Solvable potentials from below for a sextic potential on the half-line

(a) A particle on the half-line x > 0, with ψ(0) = 0, has H = −d²/dx² + V with V = 4x⁶ + x⁴/4 − 9x² (ħ²/2m = 1). E₀ < E₁ < … are its levels. Bound the first levels from below, each by its own solvable potential, and enclose the spacing E₁ − E₀.
(b) As in (a), with V = 4x⁶ + x⁴ − 9x².
(c) As in (a), with V = 4x⁶ + 9x⁴ − 9x².

Bounds are rounded outwards (lower ones down, upper ones up). Percentages and bounds on E₁ − E₀ come from the rounded numbers as printed.

(a) Writing ψ = xf(x) makes f a radial function in 3 dimensions, with ∇²f = f″ + 2f′/x and weight x².

By the min–max principle, V ≥ V₀ + C everywhere puts each level at least C above the matching level of V₀. The best V₀ can differ for each n.

Level n = 0. The harmonic potential V₀ = 4x² has levels eₙ = 2(4n + 3). Since
  V − V₀ + 44/5 = 4x⁶ + x⁴/4 − 13x² + 44/5 = (x² − 1)²(4x² + 7) + (5/4)(x² − 6/5)² ≥ 0
min–max gives E₀ ≥ 6 − 44/5 = −14/5.

Level n = 1. The harmonic potential V₀ = 9x² has levels eₙ = 3(4n + 3). Since
  V − V₀ + 72/5 = 4x⁶ + x⁴/4 − 18x² + 72/5 = (x² − 6/5)²(4x² + 49/5) + (1/20)(x² − 12/5)² ≥ 0
min–max gives E₁ ≥ 21 − 72/5 = 33/5.

Level n = 2. The harmonic potential V₀ = 16x² has levels eₙ = 4(4n + 3). Since
  V − V₀ + 71/3 = 4x⁶ + x⁴/4 − 25x² + 71/3 = (x² − 3/2)²(4x² + 4) + (33/4)(x² − 4/3)² ≥ 0
min–max gives E₂ ≥ 44 − 71/3 = 61/3.

Upper bounds. The eigenvalues of H on any two-dimensional subspace, its Ritz values, lie above E₀ and E₁ in turn. Take φ = e^(−2x²) and the orthogonal χ = (x² − 3/8)φ. Matrix elements are taken as (g, Hh) = ∫(g′h′ + Vgh). Averaging over the normalized φ², ⟨xⁿ⁺²⟩/⟨xⁿ⟩ = (n + 3)/8, so ⟨x²⟩ = 3/8, ⟨x⁴⟩ = 15/64, ⟨x⁶⟩ = 105/512, ⟨x⁸⟩ = 945/4096 and ⟨x¹⁰⟩ = 10395/32768. Then
  (φ, Hφ) = ⟨4x⁶ + x⁴/4 + 7x²⟩ = 105/128 + 15/256 + 21/8 = 897/256
  (φ, Hχ) = ⟨4x⁸ − 5x⁶/4 + 221x⁴/32 − 85x²/8⟩ = 945/1024 − 525/2048 + 3315/2048 − 255/64 = −435/256
  (χ, Hχ) = ⟨4x¹⁰ − 11x⁸/4 + 59x⁶/8 − 5431x⁴/256 + 703x²/64⟩ = 10395/8192 − 10395/16384 + 6195/4096 − 81465/16384 + 2109/512 = 10599/8192
  ‖χ‖² = ⟨x⁴ − 3x²/4 + 9/64⟩ = 15/64 − 9/32 + 9/64 = 3/32
The Ritz values solve (E − 897/256)(E − 3533/256) = 63075/2048, so E₀ ≤ 2215/256 − √((659/128)² + 63075/2048) < 1.1 and E₁ ≤ 2215/256 + √((659/128)² + 63075/2048) < 16.3.

So −2.8 ≤ E₀ ≤ 1.1 and 6.6 ≤ E₁ ≤ 16.3, which gives 5.5 ≤ E₁ − E₀ ≤ 19.1. Numerically (not certified) the levels are 0.90, 14.44 and 33.21, so the lower bounds −2.8, 6.6 and 20.3 miss by 27%, 58% and 95% of the first spacing.

(b) Level n = 0. The harmonic potential V₀ = 4x² has levels eₙ = 2(4n + 3). Since
  V − V₀ + 65/8 = 4x⁶ + x⁴ − 13x² + 65/8 = (x² − 1)²(4x² + 7) + 2(x² − 3/4)² ≥ 0
min–max gives E₀ ≥ 6 − 65/8 = −17/8.

Level n = 1. The harmonic potential V₀ = 9x² has levels eₙ = 3(4n + 3). Since
  V − V₀ + 27/2 = 4x⁶ + x⁴ − 18x² + 27/2 = (x² − 1)²(4x² + 1) + 8(x² − 5/4)² ≥ 0
min–max gives E₁ ≥ 21 − 27/2 = 15/2.

Level n = 2. The harmonic potential V₀ = 16x² has levels eₙ = 4(4n + 3). Since
  V − V₀ + 89/4 = 4x⁶ + x⁴ − 25x² + 89/4 = 4x²(x² − 3/2)² + 13(x² − 17/13)² + 1/52 ≥ 0
min–max gives E₂ ≥ 44 − 89/4 = 87/4.

Upper bounds. Take φ = e^(−2x²) and the orthogonal χ = (x² − 3/8)φ. Averaging over the normalized φ², ⟨xⁿ⁺²⟩/⟨xⁿ⟩ = (n + 3)/8, so ⟨x²⟩ = 3/8, ⟨x⁴⟩ = 15/64, ⟨x⁶⟩ = 105/512, ⟨x⁸⟩ = 945/4096 and ⟨x¹⁰⟩ = 10395/32768. Then
  (φ, Hφ) = ⟨4x⁶ + x⁴ + 7x²⟩ = 105/128 + 15/64 + 21/8 = 471/128
  (φ, Hχ) = ⟨4x⁸ − x⁶/2 + 53x⁴/8 − 85x²/8⟩ = 945/1024 − 105/1024 + 795/512 − 255/64 = −825/512
  (χ, Hχ) = ⟨4x¹⁰ − 2x⁸ + 109x⁶/16 − 1351x⁴/64 + 703x²/64⟩ = 10395/8192 − 945/2048 + 11445/8192 − 20265/4096 + 2109/512 = 5637/4096
  ‖χ‖² = ⟨x⁴ − 3x²/4 + 9/64⟩ = 15/64 − 9/32 + 9/64 = 3/32
The Ritz values solve (E − 471/128)(E − 1879/128) = 226875/8192, so E₀ ≤ 1175/128 − √((11/2)² + 226875/8192) < 1.6 and E₁ ≤ 1175/128 + √((11/2)² + 226875/8192) < 16.8.

So −2.2 ≤ E₀ ≤ 1.6 and 7.5 ≤ E₁ ≤ 16.8, which gives 5.9 ≤ E₁ − E₀ ≤ 19.0. Numerically (not certified) the levels are 1.39, 15.23 and 34.40, so the lower bounds −2.2, 7.5 and 21.7 miss by 26%, 56% and 92% of the first spacing.

(c) Level n = 0. The harmonic potential V₀ = 4x² has levels eₙ = 2(4n + 3). Since
  V − V₀ + 19/5 = 4x⁶ + 9x⁴ − 13x² + 19/5 = (x² − 1/2)²(4x² + 8) + 5(x² − 3/5)² ≥ 0
min–max gives E₀ ≥ 6 − 19/5 = 11/5.

Level n = 1. The harmonic potential V₀ = 16x² has levels eₙ = 4(4n + 3). Since
  V − V₀ + 99/8 = 4x⁶ + 9x⁴ − 25x² + 99/8 = 4x²(x² − 1)² + 17(x² − 29/34)² + 1/136 ≥ 0
min–max gives E₁ ≥ 28 − 99/8 = 125/8.

Level n = 2. The harmonic potential V₀ = 2601x²/100 has levels eₙ = (51/10)(4n + 3). Since
  V − V₀ + 45/2 = 4x⁶ + 9x⁴ − 3501x²/100 + 45/2 = 4x²(x² − 1)² + 17(x² − 23/20)² + 9x²/100 + 7/400 ≥ 0
min–max gives E₂ ≥ 561/10 − 45/2 = 168/5.

Upper bounds. Take φ = e^(−5x²/2) and the orthogonal χ = (x² − 3/10)φ. Averaging over the normalized φ², ⟨xⁿ⁺²⟩/⟨xⁿ⟩ = (n + 3)/10, so ⟨x²⟩ = 3/10, ⟨x⁴⟩ = 3/20, ⟨x⁶⟩ = 21/200, ⟨x⁸⟩ = 189/2000 and ⟨x¹⁰⟩ = 2079/20000. Then
  (φ, Hφ) = ⟨4x⁶ + 9x⁴ + 16x²⟩ = 21/50 + 27/20 + 24/5 = 657/100
  (φ, Hχ) = ⟨4x⁸ + 39x⁶/5 + 133x⁴/10 − 74x²/5⟩ = 189/500 + 819/1000 + 399/200 − 111/25 = −156/125
  (χ, Hχ) = ⟨4x¹⁰ + 33x⁸/5 + 274x⁶/25 − 2879x⁴/100 + 286x²/25⟩ = 2079/5000 + 6237/10000 + 2877/2500 − 8637/2000 + 429/125 = 6519/5000
  ‖χ‖² = ⟨x⁴ − 3x²/5 + 9/100⟩ = 3/20 − 9/50 + 9/100 = 3/50
The Ritz values solve (E − 657/100)(E − 2173/100) = 16224/625, so E₀ ≤ 283/20 − √((379/50)² + 16224/625) < 5.1 and E₁ ≤ 283/20 + √((379/50)² + 16224/625) < 23.3.

So 2.2 ≤ E₀ ≤ 5.1 and 15.6 ≤ E₁ ≤ 23.3, which gives 10.5 ≤ E₁ − E₀ ≤ 21.1. Numerically (not certified) the levels are 4.94, 22.13 and 45.09, so the lower bounds 2.2, 15.6 and 33.6 miss by 16%, 38% and 67% of the first spacing.